Stability against breakup of charges (+3, +3, −2, −4) of masses (5, 1, 1, 1)

Four point charges move in continuous three-dimensional space, with H = Σ pᵢ²/2mᵢ + Σᵢ<ⱼ qᵢqⱼ/rᵢⱼ and ħ = 1. Particles 1 to 4 have charges +3, +3, −2, −4 and masses 5, 1, 1, 1. E is the bottom of the spectrum, at zero total momentum. Labels such as 13 name groups of particles. Is there a bound state, and by how much?

All bounds are rounded outwards (lower ones down, upper ones up). Percentages come from the printed numbers and, except the first trial function's, are rounded down.

By the HVZ theorem the continuum starts at the lowest breakup into two fragments. A trial energy proves binding only against lower bounds on those. A fragment with no attraction counts as 0, and a pair with attraction −g/r and ν = 1/mᵢ + 1/mⱼ has −g²/(2ν). Triples are bounded below by a verified local energy (Barta) or by their pairs. Upper bounds come from Gaussians or from their own breakups. Rounded outwards:
13: g = 6, ν = 1.2, energy −15
14: g = 12, ν = 1.2, energy −60
23: g = 6, ν = 2, energy −9
24: g = 12, ν = 2, energy −36
123: [−15.023, −15.000], not shown to be below its pair 13
124: [−64.982, −64.779], at least 7.9% below its pair 14
134: [−60.088, −60.000], not shown to be below its pair 14
234: [−36.055, −36.000], not shown to be below its pair 24

The breakups are:
fragments | their charges | energy
14 + 23 | −1, +1 | −69
124 + 3 | +2, −2 | [−64.982, −64.779]
134 + 2 | −3, +3 | [−60.088, −60.000]
13 + 24 | +1, −1 | −51
234 + 1 | −3, +3 | [−36.055, −36.000]
123 + 4 | +4, −4 | [−15.023, −15.000]
12 + 34 | +6, −6 | 0
The lowest is 14 + 23. If the lowest breakup has oppositely charged fragments, their 1/r tail binds them. Here every breakup is of that type. So the system is bound whatever a trial function gives.

A first trial function is exp(−Σ aᵢⱼrᵢⱼ²), with a₁₃ = 0.20, a₁₄ = 28, a₂₃ = 2.5, a₂₄ = 0.18 and the rest zero. Its kinetic energy is (3/2)Σaν ≈ (3/2)(0.20 × 1.2 + 28 × 1.2 + 2.5 × 2 + 0.18 × 2) ≈ 58.8. Each ⟨1/r⟩ is √(8/(πΩ)), where Ω is the pair's resistance in a network of conductances aᵢⱼ: Ω₁₂ = 2.747, Ω₁₃ = 2.725, Ω₁₄ = 0.03560, Ω₂₃ = 0.3854, Ω₂₄ = 2.747, Ω₃₄ = 2.729. The potential energy is 9 × 0.9628 − 6 × 0.9667 − 12 × 8.458 − 6 × 2.570 − 12 × 0.9628 + 8 × 0.9660 ≈ −117.9. The total, about −59.1, is 14% short of −69.000.

Sums of such Gaussians, with every aᵢⱼ locally optimized as a random search adds terms, under a growing cap on their widths, give in ball arithmetic the upper bounds U. Margins are relative, and rounded down.
Gaussians | U | margin below −69.000 | seconds
1 | −59.1 | −14.4% | 0.02
3 | −67.5 | −2.18% | 0.08
8 | −69.9 | 1.30% | 0.3
20 | −70.925 | 2.78% | 0.9
60 | −71.223 | 3.22% | 2.6
200 | −71.255 | 3.26% | 11

U first passes −69.000 with eight Gaussians. The system is bound, by at least 2.25. A separate splitting of H into triples gives E ≥ −74.87, so the binding energy is at most 5.87.

In the last trial state (⟨1/r⟩ is rounded so as to raise the energy, and ⟨r⟩ is uncertified):
pairs | qᵢqⱼ | ⟨1/r⟩ | ⟨r⟩ | ⟨r⟩ of the pair alone
12 | +9 | 2.6880 | 0.519 | –
13 | −6 | 2.2210 | 0.640 | 0.300
14 | −12 | 9.6126 | 0.159 | 0.150
23 | −6 | 2.8388 | 0.526 | 0.500
24 | −12 | 3.1073 | 0.512 | 0.250
34 | +8 | 2.0371 | 0.657 | –